Exactly solvable pieces for the spin-3/2 Heisenberg model on a bond-depleted square lattice, J = (1/4, 1, 1/2)

Spins 3/2 sit on an infinite square lattice with 1/6 of its bonds removed. Its 2D cell has three sites (A, B1, B2), and B1(1,0) is B1 shifted by (1,0) cells. Each cell's five bonds form three symmetry classes:
class 1, J₁ = 1/4: A–B1, A–B2 (making three-site paths)
class 2, J₂ = 1: A–B1(1,0), A–B2(−1,0) (making three-site paths)
class 3, J₃ = 1/2: B1–B2(−1,1) (making dimers)
H = Σ J Sᵢ·Sⱼ counts each bond once, with ħ = 1. Bound the ground-state energy per site, e.

Decimal bounds are rounded outwards (lower ones down, upper ones up). Gaps and percentages come from the printed numbers.

Let cₖ be the mean of ⟨S·S⟩ over class k. The classes have 2/3, 2/3 and 1/3 bonds per site, so e = (1/6)c₁ + (2/3)c₂ + (1/6)c₃. An operator inequality on a small piece, averaged over its symmetry copies, constrains c₁, c₂ and c₃ in any state. Minimizing e under such constraints gives a lower bound. A piece's sites are numbered as listed, and a sum of spins shares its letter with its quantum number.

Single bonds allow −15/4 ≤ c₁, c₂, c₃ ≤ 9/4, so e ≥ −15/4, with the optimum c = (−15/4, −15/4, −15/4).

Stars.
(a) On the two-arm star {A, B1(1,0), B2(−1,0)}, K = S₂+S₃ and T = S₁+K give S₁·K = (1/2)T(T+1) − (1/2)K(K+1) − 15/8, with minimum −6 at (K, T) = (3, 3/2) (next −9/2 at (2, 1/2), then −7/2 at (3, 5/2)). Its two bonds of class 2 give 2c₂ ≥ −6, which the last optimum's −15/2 violates.
(b) The two-arm star {B1, A(−1,0), B2(−1,1)} has the levels of (a). Its bonds 1–2 (class 2) and 1–3 (class 3) give c₂ + c₃ ≥ −6, which the last optimum's −15/2 violates.
(c) On the three-arm star {A, B1, B1(1,0), B2(−1,0)}, K = S₂+S₃+S₄ and T = S₁+K give S₁·K = (1/2)T(T+1) − (1/2)K(K+1) − 15/8, with minimum −33/4 at (K, T) = (9/2, 3) (next −27/4 at (7/2, 2), then −21/4 at (5/2, 1)). Its bonds 1–2 (class 1) and 1–3, 1–4 (class 2) give c₁ + 2c₂ ≥ −33/4, which the last optimum's −45/4 violates.
By (a), (b) and (c), e = (1/12)(2c₂) + (1/6)(c₂ + c₃) + (1/6)(c₁ + 2c₂) ≥ −1/2 − 1 − 11/8 = −23/8, now at c = (−9/4, −3, −3).

Complete multipartite pieces.
(d) On the square {A, A(1,0), B2, B1(1,0)} (opposite corners first), K = S₁+S₂, L = S₃+S₄ and T = K+L give K·L = (1/2)T(T+1) − (1/2)L(L+1) − (1/2)K(K+1), with minimum −12 at (K, L, T) = (3, 3, 0) (next −11 at (3, 3, 1)). Its bonds 1–3, 2–4 (class 1) and 1–4, 2–3 (class 2) give 2c₁ + 2c₂ ≥ −12, which the last optimum's −21/2 satisfies.
They gain nothing, as c = (−9/4, −3, −3) still satisfies the one inequality kept for these pieces.

Trial states give upper bounds.
Put B1 and B2 down and A up, reversing with each step along the second axis. Then 2 of 2, 2 of 2 and 1 of 1 bonds are antiparallel, so c = (−9/4, −9/4, −9/4) and e ≤ −9/4 = −2.25.
On each antiparallel bond of class 2 or 3, with i up and j down, now apply exp(−2iθ SˣᵢSʸⱼ), and write s = sin θ, u = cos θ. These gates commute, and a partner of spin S shortens a site's mean spin by u^(2S). Summing 2S over a site's partners gives m = 6. With g = uᵐ⁻¹, a gated bond's ⟨S·S⟩ is multiplied by gᵢgⱼ + s(gᵢ + gⱼ), and any other's by u^(2S) for each partner that its ends don't share:
  c₁ = −(9/4)u¹²
  c₂ = −(9/4)u¹⁰ − (9/2)su⁵
  c₃ = −(9/4)u¹⁰ − (9/2)su⁵
At s = 0.15, c ≈ (−1.9628, −2.6457, −2.6457) and e ≤ −2.5318.
Or isolate the two-arm star {A, B1(1,0), B2(−1,0)}, repeated in every cell. Rotation-averaged ground states make all other bonds vanish. On {A, B1(1,0), B2(−1,0)}, the levels are those of (a). So e ≤ (−6)/3 = −2.

Each row keeps the pieces above it, except in the last column. Gaps run from the exact fractions above to the −2.5318 of the gated state, relative to its magnitude.
pieces added | inequalities kept for these pieces (the strongest for each left side) | e ≥ | gap | e ≥ from these and single bonds
single bonds | 6 | −3.7500 | 48% | −3.7500
stars | 8 | −2.8750 | 14% | −2.8750
complete multipartite pieces | 1 | −2.8750 | 14% | −3.5000
The last column also rests on:
  for complete multipartite pieces, e = (1/2)c₂ + (1/6)c₃ + (1/12)(2c₁ + 2c₂) ≥ −15/8 − 5/8 − 1 = −7/2
Of the inequalities kept in all rows together, five aren't printed above, as no bound in the table needs them.

So −2.8750 ≤ e ≤ −2.5318. The gated state leaves slack 0.7086 in (a), 0.7086 in (b) and 0.9958 in (c). Multiplied by 1/12, 1/6 and 1/6, that is 17.2%, 34.4% and 48.4% of the gap of 0.3432. With e ≤ −2.5318, the inequalities above force c₁ ≤ −0.190; −3.000 ≤ c₂ ≤ −1.922; c₃ ≤ −0.940.

Varying J₁ alone also uses:
  c₁ + c₃ ≥ −6, from equal weights on the two-arm star {B1, A, B2(−1,1)}
  2c₁ + c₂ ≥ −33/4, from equal weights on the three-arm star {A, B1, B2, B1(1,0)}
  c₁ + c₂ + c₃ ≥ −33/4, from equal weights on the three-arm star {B1, A, A(−1,0), B2(−1,1)}
  2c₁ + 2c₂ ≥ −21/2, from equal weights on the four-arm star {A, B1, B2, B1(1,0), B2(−1,0)}
The bound is then a broken line:
J₁ | optimal c | e ≥
0 to 1 | (−9/4, −3, −3) | −5/2 − (3/2)J₁
1 to 2 | (−3, −9/4, −3) | −2 − 2J₁